⁸Li in the p3/2–p1/2 shell model with pairing and quadrupole forces

⁸Li is modelled as one proton and three neutrons outside an inert ⁴He core, in the finite basis of the orbits 0p3/2 and 0p1/2 at ε = 0 and 3 MeV. They interact only through isovector pairing of time-reversed states, with G = 1.5 MeV (so that a J = 0 pair in one orbit gains (j + ½)G), and the force −1.5 MeV·(r₁r₂/b²)² P₂(cos θ₁₂) between distinct nucleons, for oscillator orbitals of length b. Bound the ground-state energy E, the lowest of 28 levels.

After allowing for any numerical error, bounds are rounded outwards (lower ones down, upper ones up). Gaps come from the printed numbers.

Diagonal elements of the interaction V, in MeV:
p3/2–p3/2, J = 0…3: −4.88, −0.38, 1.13, −0.38
p3/2–p1/2, J = 1, 2: −1.88, −0.38 (T = 0) and 1.88, 0.38 (T = 1)
p1/2–p1/2, J = 0, 1: −1.50, 0
Between J = 0 pairs in p3/2, p1/2, V ≈ [−4.88, −4.77; −4.77, −1.50].

Average over all determinants of protons (p3/2)¹, neutrons (p3/2)³. Pair counts times means of the unrounded V, isospin 0 then 1, are 1.875·(−0.375) + 4.125·0.125 for p3/2–p3/2. With Σε = 0, this centroid gives E ≤ −0.18.

H is the sum over 6 pairs of V + (ε₁ + ε₂)/3, whose lowest eigenvalues, with their (J, T), are at least −7.666 (0, 1), −3.137 (1, 0), −0.376 (3, 0) and 0.181 (2, 1). So E ≥ 6·(−7.666) ≥ −46.00. By Yang's bound one pair state holds at most 4·10/(2·12) = 5/3 pairs, so filling the multiplets gives E ≥ 5·(−7.666) + 1·(−3.137) ≥ −41.47.

Minimizing ⟨H⟩ over two-body density matrices that obey necessary conditions gives a lower bound. Coupled to good angular momentum, the matrix has 15 entries, with ⟨T²⟩ ≥ 2. D, Q and G require ⟨O†O⟩ ≥ 0 for O = aa, a†a† and a†a, and T1 and T2 require ⟨O†O + OO†⟩ ≥ 0 for a†a†a† and a†a†a, in blocks labelled by the rank and isospin of O. Where a row's optimum clearly violates a block not yet imposed, one is named. The last row gives up isospin averaging, to fix exactly Z = 1 valence proton.
conditions | blocks, largest size | E ≥ | gap | violated eigenvalue | time
D | 6, 3 | −46.00 | 811% | G(1, 0): −0.75 | 20 ms
DQ | 12, 3 | −46.00 | 811% | G(1, 0): −0.75 | 20 ms
DG | 14, 4 | −15.09 | 196% | T2(1/2, 1/2): −0.048 | 30 ms
DQG | 20, 4 | −15.09 | 196% | T2(1/2, 1/2): −0.048 | 30 ms
+T1 | 27, 5 | −15.09 | 196% | T2(1/2, 1/2): −0.048 | 40 ms
+T2 | 36, 17 | −14.02 | 175% | – | 80 ms
+sharp Z | 40, 33 | −7.36 | 43% | – | 0.2 s
From above, Hartree–Fock (0.2 s) gives −1.64 and diagonalization (28 states, 8 ms) gives −5.21. So −7.36 ≤ E ≤ −5.21 MeV, with the lower bound from the +sharp Z row, whose own certificate isn't printed. Gaps to that upper bound are shares of 5.03 MeV, the trial state's gain below the centroid.

In the trial state, the DQG certificate's squares make up its gap of 9.88 MeV (G 92%, D 8%). Of its 8 G blocks, these matter most. Listed, from unrounded values, are the lowest eigenvalue at the DQ optimum, the MeV lost if the block is dropped, its squares' value in the trial state, and the main transitions in its leading square.
block | eigenvalue | loss | value | transitions
(1, 0) | −0.75 | 11 | 5.60 | 51% p1/2→p3/2, 21% p3/2→p1/2, 18% p3/2→p3/2
(3, 0) | −0.75 | 2.2 | 2.88 | 100% p3/2→p3/2
(2, 0) | −0.61 | 0.69 | 0.61 | 67% p1/2→p3/2, 33% p3/2→p1/2

The orbits' occupations (uncertified), and the number of pairs in the fullest J = 0 isotriplet, with I the total spin:
optimum | p3/2 | p1/2 | pairs | ⟨I²⟩
DQ | 2.98 | 1.02 | 6.00 | −23.9
DQG | 3.26 | 0.74 | 1.97 | 0.0
+T1 | 3.26 | 0.74 | 1.97 | 0.0
+T2 | 3.27 | 0.73 | 1.87 | 0.03
Hartree–Fock | 3.72 | 0.28 | 0.63 | 6.5
diagonalization | 3.55 | 0.45 | 0.95 | 6.0

Neighbouring nuclei, with the same H, have these two lower bounds and upper bound:
nucleus | DQG | +T2, proton number fixed exactly | E ≤
⁶Li | −6.88 | −6.88 | −6.87
⁷Li | −13.07 | −10.29 | −9.45
⁸Li | −15.09 | −7.36 | −5.21
⁹Li | −12.26 | −5.27 | −4.64
¹⁰Li | −5.66 | 5.54 | 5.55
Removing a neutron from ⁸Li changes E by −5.08 to −2.09 MeV. E(⁷Li) + E(⁹Li) − 2E(⁸Li) is between −5.14 and 0.63, which leaves its sign open.